From density inequalities to an energy bound: Hf¹⁷⁺

The hafnium ion Hf¹⁷⁺ has 55 electrons and a fixed nucleus, with H = Σᵢ(−½∇ᵢ² − 72/rᵢ) + W (continuum, nonrelativistic, atomic units), where W sums 1/rᵢⱼ over 1485 pairs. A state with density ρ has kinetic energy T ≥ K∫ρ^(5/3) with K = 2.235 (Lieb–Thirring, with Frank, Hundertmark, Jex and Nam's constant), and ⟨W⟩ ≥ D(ρ) − C∫ρ^(4/3) with C = 1.68 (Lieb–Oxford), where D is the Hartree energy. Use them to bound Hf¹⁷⁺'s lowest energy E.

Bounds are rounded outwards (lower ones down, upper ones up). Gaps and percentages come from the printed numbers.

The Hartree–Fock determinant [Kr] 4d¹⁰ 4f⁹ ⁶H° gives E ≤ −14219. It has T = 14219 against K∫ρ^(5/3) = 10522, and a repulsion 276 below its Hartree energy against the allowance C∫ρ^(4/3) = 601 (ρ spherically averaged). So Lieb–Thirring gives away 3697, or 26% of T, and Lieb–Oxford 325.

Without W, Lieb–Thirring gives E ≥ −1.471 × 72² × 55^(1/3) ≥ −29001, where the exact shells give −72²(2/2 + 8/8 + 18/18 + 27/32) ≥ −19926. To keep W, use D(ρ) ≥ ∫Vρ − D(σ), which drops D(ρ − σ) ≥ 0. Here σ is a sum of Gaussians of charges q and radii a, with the potential V = Σq erf(r/a)/r. Then E ≥ 55μ − D(σ) + ∫min[Kρ^(5/3) − Cρ^(4/3) − (72/r − V + μ)ρ], minimized over ρ at each point. With (q, a) = (1, 0.0075), (5.6, 0.036), (17.3, 0.11), (31, 0.32) and μ = −20, E ≥ −21984. That is still 2058 below the bare shells.

Instead, apply Lieb–Thirring only to a share ε of T, just to tame the concave term, and keep the rest exact. As f(ρ) = εKρ^(5/3) − Cρ^(4/3) ≥ −C²ρ/(4εK), that costs about εT + 55C²/(4εK) = 14219ε + 17.4/ε, which suggests ε ≈ 0.035. The full bound is best at ε = 0.034, which leaves 55 electrons in h = −0.483∇² − 72/r + V − C²/(0.136K), a shift of about 9.29. Then (q, a) = (1.2, 0.012), (5.5, 0.048), (16.4, 0.14), (31.6, 0.42) gives D(σ) ≤ 4897.09 (the unrounded sum of self-energies near 47.9, 251, 766, 948 and cross terms near 151, 158, 102, 688, 464, 1321) and, per electron, the lower bounds 1s² −2290.80, 2s² −390.75, 2p⁶ −374.20, 3s² −105.56, 3p⁶ −98.13, 3d¹⁰ −84.39, 4s² −38.58, 4p⁶ −35.55, 4d¹⁰ −30.09, 4f⁹ −23.03, so E ≥ −10050.73 − 4897.09 ≥ −14948.

A better line under f is a tangent to its convex envelope g, taken at the local value of σ: f(ρ) ≥ g(σ) + g′(σ)(ρ − σ). For ε = 0.049, g = f above ρ = (C/(2εK))³ = 451, where the determinant has about 14 electrons. Now h = −0.4755∇² − 72/r + V + g′(σ), with (q, a) = (0.16, 0.0062), (1.2, 0.014), (5.6, 0.051), (16.3, 0.14), (31.7, 0.42). The tables give its terms at a few radii (adding V's parts as rounded), and then its filled levels beside the unscreened ones.

r | σ | V | g′(σ)
0.01 | 64500 | 16 + 83 + 122 + 131 + 85 = 437 | 204
0.02 | 17800 | 8 + 57 + 118 + 130 + 85 = 398 | 65.9
0.05 | 3910 | 3 + 24 + 93 + 126 + 85 = 331 | 10.0
0.1 | 875 | 2 + 12 + 56 + 112 + 84 = 266 | −4.73
0.2 | 200 | 0.8 + 6.0 + 28.0 + 78.0 + 79.1 = 191.9 | −6.44
0.5 | 18.6 | 0.3 + 2.4 + 11.2 + 32.6 + 57.6 = 104.1 | −6.44
1 | 0.265 | 0.2 + 1.2 + 5.6 + 16.3 + 31.7 = 55.0 | −6.44

subshell | electrons | −72²/(1.902n²) | determinant's orbital energy | level ≥
1s | 2 | −2726 | −2247 | −2203.82
2s | 2 | −681 | −384 | −379.91
2p | 6 | −681 | −368 | −365.89
3s | 2 | −303 | −100 | −101.64
3p | 6 | −303 | −92.8 | −94.99
3d | 10 | −303 | −78.9 | −82.31
4s | 2 | −170 | −32.0 | −35.40
4p | 6 | −170 | −28.8 | −32.56
4d | 10 | −170 | −23.0 | −27.30
4f | 9 | −170 | −15.7 | −20.27

With D(σ) ≤ 4952.13 (the unrounded sum of self-energies near 1.65, 41.0, 245, 757, 955 and cross terms near 14.1, 19.7, 21.0, 13.6, 143, 157, 102, 691, 473, 1317) and ∫[σg′(σ) − g(σ)] ≤ 186.48, E ≥ −9680.71 − 4952.13 − 186.48 ≥ −14820. Other shares, with σ refitted, give:

ε | constant shift: E ≥ | tangent: E ≥ | gain
0.01 | −15824 | −15823 | 1
0.02 | −15099 | −15076 | 23
0.1 | −15670 | −14952 | 718
0.2 | −17520 | −15361 | 2159

Evaluating each step in the determinant splits the gap (uncertified):

step | constant, ε = 0.034 | tangent, ε = 0.049
Lieb–Oxford | 325 | 325
Lieb–Thirring on εT | 126 | 181
replacing f by a line | 268 | 87
D(ρ − σ) | 1 | 1
the rest (orbital relaxation, mesh and rounding) | 9 | 7

The pointwise, constant and tangent bounds miss the determinant by 55%, 5.1% and 4.2% of its energy. In the last, Lieb–Oxford causes 54% of the gap. The bound −14820 closes 89% of the bare shells' gap. Onsager's smearing, which needs no share of T, gives the best bound, E ≥ −14482. The pointwise, constant and tangent bounds took 0.5, 1 and 7 seconds, but the constant one started from the σ of Onsager's bound, which took 6.